22 free fermions in a polyomino of 15 squares

· A · · · ·
· B · · · ·
· C · · D E
F G H I J ·
K L M N · ·
· · O · · ·

A to O are unit squares. Spinless fermions fill the lowest 22 levels λₙ of the continuum −∇² in their union, which has hard walls. Bound each level and the total energy. Which particle numbers close a shell?

Bounds, including those on the gaps between levels, are rounded outwards (lower ones down, upper ones up). Gaps and percentages come from the printed bounds.

With area 15, the Li–Yau bound on the sum is 2π×22²/15 ≥ 202.7. Cutting the region into rectangles, and freeing each side that isn't entirely wall, lowers every level. A rectangle's levels are π² times the sum of (half-waves/length)² along x and y:

piece | size | hard on | levels/π²
ABC | 1×3 | left, right, top | 1 + (1/6)² = 37/36; 1 + (1/2)² = 5/4; 1 + (5/6)² = 61/36; too high: 1 + (7/6)² = 85/36
DE | 2×1 | left, right, top | (1/2)² + (1/2)² = 1/2; 1 + (1/2)² = 5/4; too high: (1/2)² + (3/2)² = 5/2
FGKL | 2×2 | left, bottom | (1/4)² + (1/4)² = 1/8; (1/4)² + (3/4)² = 5/8; (3/4)² + (1/4)² = 5/8; (3/4)² + (3/4)² = 9/8; (1/4)² + (5/4)² = 13/8; (5/4)² + (1/4)² = 13/8; (3/4)² + (5/4)² = 17/8; (5/4)² + (3/4)² = 17/8; too high: (1/4)² + (7/4)² = 25/8
HIMN | 2×2 | top | 0 + (1/4)² = 1/16; (1/2)² + (1/4)² = 5/16; 0 + (3/4)² = 9/16; (1/2)² + (3/4)² = 13/16; 1 + (1/4)² = 17/16; 0 + (5/4)² = 25/16; 1 + (3/4)² = 25/16; (1/2)² + (5/4)² = 29/16; too high: (3/2)² + (1/4)² = 37/16
J | 1×1 | right, bottom | (1/2)² + (1/2)² = 1/2; too high: (1/2)² + (3/2)² = 5/2
O | 1×1 | left, right, bottom | 1 + (1/2)² = 5/4; too high: 1 + (3/2)² = 13/4

Hard partitions raise every level:

piece | size | levels/π²
ABC | 1×3 | 1 + (1/3)² = 10/9; 1 + (2/3)² = 13/9; 1 + 1 = 2; 1 + (4/3)² = 25/9; too high: 1 + (5/3)² = 34/9
DJ | 1×2 | 1 + (1/2)² = 5/4; 1 + 1 = 2; too high: 1 + (3/2)² = 13/4
E, O | 1×1 | 1 + 1 = 2; too high: 1 + 2² = 5
FGHIKLMN | 4×2 | (1/4)² + (1/2)² = 5/16; (1/2)² + (1/2)² = 1/2; (3/4)² + (1/2)² = 13/16; (1/4)² + 1 = 17/16; (1/2)² + 1 = 5/4; 1 + (1/2)² = 5/4; (3/4)² + 1 = 25/16; (5/4)² + (1/2)² = 29/16; 1 + 1 = 2; (1/4)² + (3/2)² = 37/16; (1/2)² + (3/2)² = 5/2; (3/2)² + (1/2)² = 5/2; (5/4)² + 1 = 41/16; (3/4)² + (3/2)² = 45/16; too high: 1 + (3/2)² = 13/4

Crouzeix–Raviart levels μₙ on triangles of diameter at most h give 1/λₙ ≤ 1/μₙ + (0.1893h)² (Liu). This proves λ₂₆ ≥ 30.5, which lets the Lehmann–Goerisch method turn 25 piecewise polynomial Ritz functions into lower bounds. Level by level, there are four lower bounds and two upper ones:

n | ≥ cut | ≥ enclosing 6×6 box | ≥ Liu | ≥ Lehmann | ≤ Ritz | ≤ partitioned
1 | 0.61 | 0.54 | 2.68 | 2.7109 | 2.7110 | 3.09
2 | 1.23 | 1.37 | 4.52 | 4.5632 | 4.5633 | 4.94
3 | 3.08 | 1.37 | 7.23 | 7.3453 | 7.3454 | 8.02
4 | 4.93 | 2.19 | 8.19 | 8.3254 | 8.3255 | 10.49
5 | 4.93 | 2.74 | 8.76 | 8.9334 | 8.9336 | 10.97
6 | 5.55 | 2.74 | 10.09 | 10.2433 | 10.2434 | 12.34
7 | 6.16 | 3.56 | 10.96 | 11.0834 | 11.0835 | 12.34
8 | 6.16 | 3.56 | 11.29 | 11.4596 | 11.4597 | 12.34
9 | 8.01 | 4.66 | 12.62 | 12.7849 | 12.7851 | 14.26
10 | 10.14 | 4.66 | 13.38 | 13.5586 | 13.5587 | 15.43
11 | 10.48 | 4.93 | 14.48 | 14.7070 | 14.7071 | 17.89
12 | 11.10 | 5.48 | 15.01 | 15.2720 | 15.2722 | 19.74
13 | 12.33 | 5.48 | 16.71 | 16.9996 | 16.9999 | 19.74
14 | 12.33 | 6.85 | 16.79 | 17.0933 | 17.0935 | 19.74
15 | 12.33 | 6.85 | 18.32 | 18.6458 | 18.6461 | 19.74
16 | 15.42 | 7.12 | 19.35 | 19.7392 | 19.7393 | 19.74
17 | 15.42 | 7.12 | 20.74 | 21.1733 | 21.1738 | 22.83
18 | 16.03 | 7.95 | 21.95 | 22.4340 | 22.4350 | 24.68
19 | 16.03 | 7.95 | 22.79 | 23.3137 | 23.3157 | 24.68
20 | 16.72 | 8.77 | 23.83 | 24.4162 | 24.4184 | 25.30
21 | 17.88 | 9.32 | 25.13 | 25.7084 | 25.7126 | 27.42
22 | 20.97 | 9.32 | 25.66 | 26.3622 | 26.3661 | 27.76

Below, bracketing sums the cut and partitioned columns, and the finer Liu row and the last row sum theirs. The other rows are separate runs. Rows with a polynomial degree use Lehmann–Goerisch and Ritz, on meshes that are plain or graded towards the re-entrant corners. Liu's totals are compared with the last upper bound.

method | size | total ≥ | total ≤ | gap/upper | time
bracketing | 6 and 5 pieces | 227 | 374 | 39% | –
Liu, h = 0.50 | 334 edges | 262.0 | – | 22% | 50 ms
Liu, h = 0.13 | 5656 edges | 330.4 | – | 1.9% | 0.8 s
degree 2 | 95 functions | no bound, as Ritz value 25 is 36.56 | 377.2 | – | 7 ms
degree 3 | 232 functions | 303 | 340 | 11% | 30 ms
degree 3, graded | 946 functions | 325 | 339 | 4.1% | 80 ms
degree 5, graded | 4746 functions | 336.872 | 336.889 | 0.0050% | 0.7 s

With λ₂₃ ≥ 27.9214, the lower bounds' mean spacing is 1.15. The widest proved gaps follow two particles (at least 2.78, or 2.4 spacings), one particle (at least 1.85, or 1.6 spacings) and twelve particles (at least 1.72, or 1.5 spacings). Even the narrowest, after 13 particles, is at least 0.093, so all 22 levels are simple.